Testing a 2-RDM bound against second-order perturbation theory: the π electrons of thiazole with its C4–H8 bond stretched to 1.45 Å

Thiazole (C₃H₃NS, SMILES c1cscn1, with its heavy atoms numbered from the left), with its C4–H8 bond stretched from 1.07 to 1.45 Å. Bond lengths in Å: C1–C2 1.36; C4–N 1.28. We keep 6 electrons in 5 localized RHF/6-31G orbitals, and freeze the other 38. Filled in the mean field: 1 = π(C4–N), 2 = p(S), 3 = π(C1–C2). Empty: 4 = π*(C4–N), 5 = π*(C1–C2).

H = Σ h_pq E_pq + ½ Σ (pq|rs)(E_pq E_rs − δ_qr E_ps), where E_pq = a_p†a_q + b_p†b_q, and a and b annihilate up and down electrons. Our bounds are for this finite model, defined by these rounded integrals, with h_pq = h_qp, (pq|rs) = (qp|rs) = (rs|pq) and all others zero. Repulsion integrals under 12 were replaced by their mean field. All energies are in millihartree.
h11 = −1951, h22 = −1816, h33 = −1846, h44 = −1585, h55 = −1528, h12 = −27, h13 = −68, h14 = 23, h15 = 8, h23 = −30, h24 = −35, h25 = 19, h34 = 9, h35 = −10, h45 = 38
(11|11) = 482, (11|22) = 239, (11|33) = 265, (11|44) = 463, (11|55) = 282, (22|22) = 427, (22|33) = 243, (22|44) = 274, (22|55) = 253, (33|33) = 433, (33|44) = 258, (33|55) = 436, (44|44) = 478, (44|55) = 273, (55|55) = 461
(12|12) = 12, (13|13) = 17, (14|14) = 134, (15|15) = 28, (24|24) = 36, (25|25) = 24, (34|34) = 23, (35|35) = 123, (45|45) = 26
(11|14) = −48, (11|15) = −56, (11|23) = −20, (11|24) = 61, (11|34) = −42, (11|35) = 34, (11|45) = 45, (22|13) = −13, (22|14) = 31, (22|24) = −52, (22|25) = 43, (22|35) = −29, (22|45) = −27, (33|12) = −13, (33|13) = 16, (33|14) = −18, (33|15) = 39, (33|23) = 12, (33|25) = −47, (33|34) = 44, (44|12) = 12, (44|15) = −53, (44|23) = −18, (44|24) = 55, (44|34) = −48, (44|35) = 19, (44|45) = 31, (55|12) = −18, (55|13) = 22, (55|14) = −34, (55|15) = 38, (55|25) = −47, (55|34) = 44
(12|14) = 35, (13|14) = −32, (13|35) = 30, (13|45) = 15, (14|15) = 18, (14|34) = −12, (14|45) = −41, (15|24) = −13, (15|25) = −12, (15|34) = 19, (15|45) = −12, (23|35) = −32, (24|25) = −14, (24|34) = −13, (24|45) = 13, (25|34) = −12, (35|45) = 36

To see why a bound on the energy E of the lowest singlet is loose, we weaken the correlation. Let F = Σ ε_p n_p, where ε is the diagonal of the Fock matrix, and replace H by F + λ(H − F). Does the bound get the energy right to second order in λ, and which conditions make it do so? The variational 2-RDM (two-electron reduced density matrix) lower bound, or bootstrap, is a semidefinite program. Its unknowns are the one- and two-body moments (expectation values), and it minimizes ⟨H⟩ under conditions that the true state meets. The moments that it finds, the minimizer, need not be those of any state. They can be taken real, and averaged over spin rotations. We start with the sum rules ⟨N⟩ = 6, ⟨E_pq N⟩ = 6⟨E_pq⟩ and ⟨S²⟩ = 0, and with ⟨O†O⟩ ≥ 0 for every O that removes two electrons (the P condition), adds two (Q) or moves one (G). At each step we try further conditions, shortlist them by their results, and from that list keep the cheapest that gains at least half as much as the best, as λ → 0 when we aim at weak coupling and otherwise at λ = 1. But if we aim at weak coupling and some get the second order right, we keep the cheapest of those.

For orbital 1, say, α1 = a1†a1, β1 = b1†b1, α1′ = 1 − α1, n1 = E11, m1 = 2 − n1, S1 is its spin, and z1, s1 and d1 project on zero, single and double occupation. A configuration lists the number of electrons in each orbital. The upper bound comes from a trial state, here the lowest singlet eigenvector, at −7009.010. Its main configurations, with their weights rounded down, are 22200 92.3%, 22002 3.0%, 02220 2.8%, 12111 0.60%, 12120 0.22%, 22011 0.13%. Numbers are computed in floating point unless they are called proved. Proved bounds are rounded outwards. Unproved energies and gains can be off by 1 in their last digit, as we round them so that they add up. Working uses the printed numbers, an expectation value given without working uses the unrounded moments, and a 0 may be a small number rounded.

The ε_p = h_pp + Σ_i [2(pp|ii) − (pi|pi)], summed over filled i, are −490, −437, −414, 212 and 239. The mean-field determinant has ⟨H⟩ = −6954.
Second-order perturbation theory lowers the energy by λ² times the sum over excitations of a squared matrix element divided by the rise in F. That is 134²/1404 ≈ 12.79 for 11→44, 123²/1306 ≈ 11.58 for 33→55, 4·19²/1355 ≈ 1.07 for 13→45, 36²/1298 ≈ 1.00 for 22→44, 28²/1458 ≈ 0.54 for 11→55, 4·13²/1378 ≈ 0.49 for 12→45, 2·18²/1431 ≈ 0.45 for 11→45, 4·12²/1302 ≈ 0.44 for 23→45 and 1.84 for the rest, which add up to 30.20.

At λ = 1, ½ and ¼, the lowest singlet's energy less the determinant's, divided by λ², is −55.010, −38.611 and −33.836. The gaps that P, Q and G leave, divided by λ², are 3.569, 1.843 and 1.424. Their limit as λ → 0 comes from another semidefinite program, for the first- and second-order changes in the moments, and is 1.207. It isn't zero, so P, Q and G get even the second-order energy wrong.

Step 1. We aim at weak coupling, and look at λ = ¼, with the lowest eigenvector there as the trial state. We show a few of the moments, rounded, in units of 10⁻⁶. We mostly pick ones that differ a lot from the trial state's, or that a test below depends on.
moment | meaning | trial state | minimizer
z2 | p(S) empty | 93 | 122
z3 | π(C1–C2) empty | 730 | 808
m1m3 | holes in π(C4–N) times holes in π(C1–C2) | 89 | 807
n4n5 | electrons in π*(C4–N) times electrons in π*(C1–C2) | 166 | 1012
S2·S4 | spin correlation of p(S) and π*(C4–N) | −21 | −31
E41² | a pair from π(C4–N) to π*(C4–N) | −53617 | −56189
E53² | a pair from π(C1–C2) to π*(C1–C2) | −53199 | −56118
Against the trial state, the minimizer changes the terms of H that move no electrons by +0.095. Among the others, it saves most on moving a pair from π(C1–C2) to π*(C1–C2) (−0.090), then a pair from π(C4–N) to π*(C4–N) (−0.086).
With K = n4 + n5 electrons excited, ⟨K(K − 1)⟩/⟨K⟩ would be 1 for double excitations alone. It is 1.00 in the trial state and 1.50 in the minimizer, whose excitations come in larger bunches.

To leading order, a double excitation's probability is the square of its amplitude, the moment that moves two electrons from given filled to given empty spin orbitals. So the sum of those squares, divided by half the number of excited electrons, should be at most 1 to that order. It is 0.999 in the trial state and 1.047 in the minimizer, which gets more amplitude than it pays for in excited electrons.

To find the numbered tests, we scan thousands of simple inequalities at the minimizer, and pick a few that it breaks, favouring short ones with a large estimated gain.

(1) The spin of p(S) can't pair fully with π*(C4–N) and π*(C1–C2) at once. They have spin j ≤ 1, and its product with a spin ½ is at least −(j + 1)/2. So S2·(S4 + S5) ≥ −s2.
⟨s2 + S2·S4 + S2·S5⟩ = 42 + (−31) + (−21) = −10, which is impossible. The trial state gives 40.

Erdahl's T2 condition is ⟨O†O + OO†⟩ ≥ 0 for any sum O of products of a creator followed by two annihilators. The three-body terms cancel.
(2) This tests the amplitude for moving two electrons from π(C1–C2) and π*(C4–N) to π(C4–N) and π*(C1–C2) with the T2 operators u = b3†a3a5, v = b3†a1a4 and w = b1†a3a4, writing (u,v) for ⟨u†v + vu†⟩.
(u,u) = ⟨α3β3′α5 + α3′β3α5′⟩ = ⟨α3′ − α3′β3′ − α3′α5 + β3′α5⟩ = 832 − 808 − 819 + 811 = 16
(v,v) = ⟨α1β3′α4 + α1′β3α4′⟩ = ⟨α1′ − α1′β3′ − α1′α4 + β3′α4⟩ = 860 − 202 − 845 + 220 = 33
(w,w) = ⟨β1′α3α4 + β1α3′α4′⟩ = ⟨α3′ − β1′α3′ + β1′α4 − α3′α4⟩ = 832 − 202 + 837 − 244 = 1223
(u,v) = ⟨a3†a5†a4a1⟩ = 3
(u,w) = ⟨−a5†b1†b3a4⟩ = 245
(v,w) = ⟨−a3†b3†b1a1⟩ = −270
For O = 4u − 3v − w, (O,O) = 16(16) + 9(33) + 1223 − 24(3) − 8(245) + 6(−270) = −1876, which is impossible. The trial state gives 906.

T1 is like T2, but for products of three annihilators. T2′ extends T2 by letting each of its two squares add its own single annihilators, on any of the same orbitals, to O. Braces limit O to some orbitals. Three sets in braces give the orbitals for each of O's three factors. Doublet or quartet limits O to that spin. We can ask that a few orbitals have a positive reduced density matrix, with only the electron numbers and spins that the other orbitals can complete. Its higher moments are new unknowns, shared with any other condition on those orbitals.
A condition's cost is its number of Lagrange multipliers: one for an equation or inequality, and r(r + 1)/2 for each spin block with r rows, which makes 1000 for P, Q and G.
Several candidates are chosen in advance, with each factor on all the filled or all the empty orbitals. They include two blocks of T2′ that we already expect, together, to get the second order right. To search for good orbitals for another condition, we estimate the gains of many choices at the λ that we look at, solve with up to three of the most promising, and list the best at that λ. Other candidates may just take the orbitals of a numbered test. In all we solve with 15 conditions, and list 11.
condition | cost | gap/λ² at 1 | at ½ | at ¼ | as λ → 0
(2) with any coefficients | 6 | 3.401 | 1.401 | 1.019 | 0.878
quartet T1 | 55 | 3.569 | 1.843 | 1.424 | 1.207
T1 on {1,2,3}{4,5}{4,5} | 84 | 2.956 | 1.069 | 0.728 | 0.658
T2 on {1,2,3}†{4,5}{4,5} | 84 | 3.569 | 1.843 | 1.424 | 1.207
density matrix of {2,4,5} | 91 | 3.495 | 1.715 | 1.293 | 1.084
T1 on {1,2,3}{1,2,3}{4,5} | 192 | 2.414 | 0.708 | 0.430 | 0.344
T1 on {4,5}{1,2,3}{1,2,3} | 192 | 2.414 | 0.708 | 0.430 | 0.344
T1 on {1,3,4,5} | 220 | 2.229 | 1.041 | 0.812 | 0.760
T2′ on {1,2,3}†{4,5}{4,5} | 259 | 3.282 | 1.050 | 0.443 | 0.049
T2′ on {4,5}†{1,2,3}{1,2,3} | 427 | 3.169 | 1.024 | 0.442 | 0.090
T2′ on {1,2,3}†{4,5}{4,5} plus T2′ on {4,5}†{1,2,3}{1,2,3} | 686 | 3.053 | 0.917 | 0.379 | 0.000
The cheapest that gets the second order right, to these digits, is T2′ on {1,2,3}†{4,5}{4,5} plus T2′ on {4,5}†{1,2,3}{1,2,3}. We keep T2′ on {1,2,3}†{4,5}{4,5} plus T2′ on {4,5}†{1,2,3}{1,2,3}.

Step 2. We aim at full strength, and look at λ = 1. The unit is now 10⁻⁴.
moment | meaning | trial state | minimizer
d4 | π*(C4–N) doubly occupied | 338 | 385
m1n5 | holes in π(C4–N) times electrons in π*(C1–C2) | 138 | 425
n4n5 | electrons in π*(C4–N) times electrons in π*(C1–C2) | 147 | 495
E41² | a pair from π(C4–N) to π*(C4–N) | −3356 | −3502
E53² | a pair from π(C1–C2) to π*(C1–C2) | −3468 | −3605
Against the trial state, the minimizer changes the terms of H that move no electrons by +6.81. Among the others, it saves most on moving a pair from π(C4–N) to π*(C4–N) (−1.96), then a pair from π(C1–C2) to π*(C1–C2) (−1.69), then an electron from π(C4–N) to π*(C1–C2) (−1.35).
⟨K(K − 1)⟩/⟨K⟩ is 1.49, against 1.06 in the trial state.

(3) This tests the amplitude for moving two electrons from π(C1–C2) and π*(C4–N) to π(C4–N) and π*(C1–C2) with the T2 operators u = b4†a1a4, v = b4†a3a5 and w = b5†a3a4.
(u,u) = ⟨α1α4β4′ + α1′α4′β4⟩ = ⟨α4 − α1′α4 + α1′β4 − α4β4⟩ = 429 − 362 + 358 − 385 = 40
(v,v) = ⟨α3β4′α5 + α3′β4α5′⟩ = ⟨α5 + α3′β4 − α3′α5 − β4α5⟩ = 415 + 119 − 376 − 132 = 26
(w,w) = ⟨α3α4β5′ + α3′α4′β5⟩ = ⟨α4 − α3′α4 + α3′β5 − α4β5⟩ = 429 − 135 + 378 − 132 = 540
(u,v) = ⟨a3†a5†a4a1⟩ = −10
(u,w) = ⟨−a1†b5†b4a3⟩ = 143
(v,w) = ⟨−a5†b5†b4a4⟩ = −122
For O = 2u − 2v − w, (O,O) = 4(40) + 4(26) + 540 − 8(−10) − 4(143) + 4(−122) = −176, which is impossible. The trial state gives 158. Mixing in 176/334 ≈ 53% of the trial state would repair it, so alone it can close at most that much of the gap.

We solve with 9 conditions, and list 6.
condition | cost | gap/λ² at 1 | at ½ | at ¼ | as λ → 0
(3) alone | 1 | 2.951 | 0.898 | 0.376 | 0.000
T2 on {4,5}†{1,2,3}{4,5} | 378 | 2.667 | 0.759 | 0.311 | 0.000
T2 on {1,4,5} | 423 | 2.820 | 0.820 | 0.337 | 0.000
doublet T1 on {1,3}{1,4,5}{2,3,4,5} | 435 | 1.195 | 0.287 | 0.106 | 0.000
density matrix of {1,3,4,5} | 475 | 0.567 | 0.092 | 0.020 | 0.000
T2 on {1,2,3}†{1,2,3}{4,5} | 837 | 2.365 | 0.456 | 0.128 | 0.000
We keep doublet T1 on {1,3}{1,4,5}{2,3,4,5}.

Step 3. We aim at full strength, and look at λ = 1.
moment | meaning | trial state | minimizer
m2 | holes in p(S) | 72 | 102
m2n4 | holes in p(S) times electrons in π*(C4–N) | 82 | 147
n4n5 | electrons in π*(C4–N) times electrons in π*(C1–C2) | 147 | 222
E42² | a pair from p(S) to π*(C4–N) | −629 | −802
E53² | a pair from π(C1–C2) to π*(C1–C2) | −3468 | −3519
Against the trial state, the minimizer changes the terms of H that move no electrons by +2.69. Among the others, it saves most on moving a pair from π(C1–C2) to π*(C1–C2) (−0.64), then a pair from p(S) to π*(C4–N) (−0.62), then an electron from π(C1–C2) to π*(C1–C2) (−0.31).

We solve with 8 conditions, and list 5.
condition | cost | gap/λ² at 1 | at ½ | at ¼ | as λ → 0
T1 on {1,2,3}{1,2,3}{4,5} | 192 | 1.143 | 0.286 | 0.105 | 0.000
T2 on {4,5}†{1,2,3}{4,5} | 378 | 1.195 | 0.287 | 0.106 | 0.000
density matrix of {1,3,4,5} | 475 | 0.426 | 0.072 | 0.015 | 0.000
T2′ on {1,4,5}†{1,3}{4,5} | 606 | 1.129 | 0.287 | 0.106 | 0.000
all of T1 | 875 | 0.385 | 0.074 | 0.023 | 0.000
We keep the density matrix of {1,3,4,5}.

Step 4. We aim at full strength, and look at λ = 1.
moment | meaning | trial state | minimizer
m2 | holes in p(S) | 72 | 81
n4 | electrons in π*(C4–N) | 779 | 794
m2n4 | holes in p(S) times electrons in π*(C4–N) | 82 | 98
E42² | a pair from p(S) to π*(C4–N) | −629 | −674
E53² | a pair from π(C1–C2) to π*(C1–C2) | −3468 | −3487
Against the trial state, the minimizer changes the terms of H that move no electrons by +1.07. Among the others, it saves most on moving a pair from π(C1–C2) to π*(C1–C2) (−0.24), then a pair from p(S) to π*(C4–N) (−0.16), then a pair from π(C4–N) to π*(C4–N) (−0.13).

We solve with 8 conditions, and list 5.
condition | cost | gap/λ² at 1 | at ½ | at ¼ | as λ → 0
T2 on {4,5}†{1,2,3}{4,5} | 378 | 0.426 | 0.072 | 0.015 | 0.000
T2 on {1,2,3} | 423 | 0.426 | 0.072 | 0.015 | 0.000
density matrix of {2,3,4,5} | 475 | 0.174 | 0.026 | 0.005 | 0.000
T2 on {1,2,3}†{1,2,3}{4,5} | 837 | 0.397 | 0.063 | 0.014 | 0.000
T2 on {1,2,4,5}†{3,5}{2,3,4} | 1200 | 0.421 | 0.072 | 0.015 | 0.000
We keep the density matrix of {2,3,4,5}.

At λ = 1 the gap is now 0.174, and the error in the second-order energy has gone from 1.207 to 0.000. Leaving out each addition in turn would lose 0.000, 0.004, 0.508 and 0.252 at λ = 1. For comparison, P, Q and G would leave 0.397 with all of T1 at a cost of 875, or 0.013 with all of T2′ at a cost of 10455.

For the conditions that we kept, the Lagrange multipliers write H as a constant plus terms with nonnegative expectation values (a sum-of-squares certificate, too long to print). Rounding them and the trial state, checking in exact arithmetic and rounding the result outwards proves −7009.185 ≤ E ≤ −7009.009.
Evaluating the certificate in the trial state shows where the remaining gap is, rounded so as to add up: 0.031 in P, 0.045 in Q, 0.061 in G, 0.012 in doublet T1 on {1,3}{1,4,5}{2,3,4,5}, 0.015 in the density matrix of {1,3,4,5} and 0.010 in the density matrix of {2,3,4,5}. The other condition has under 0.001.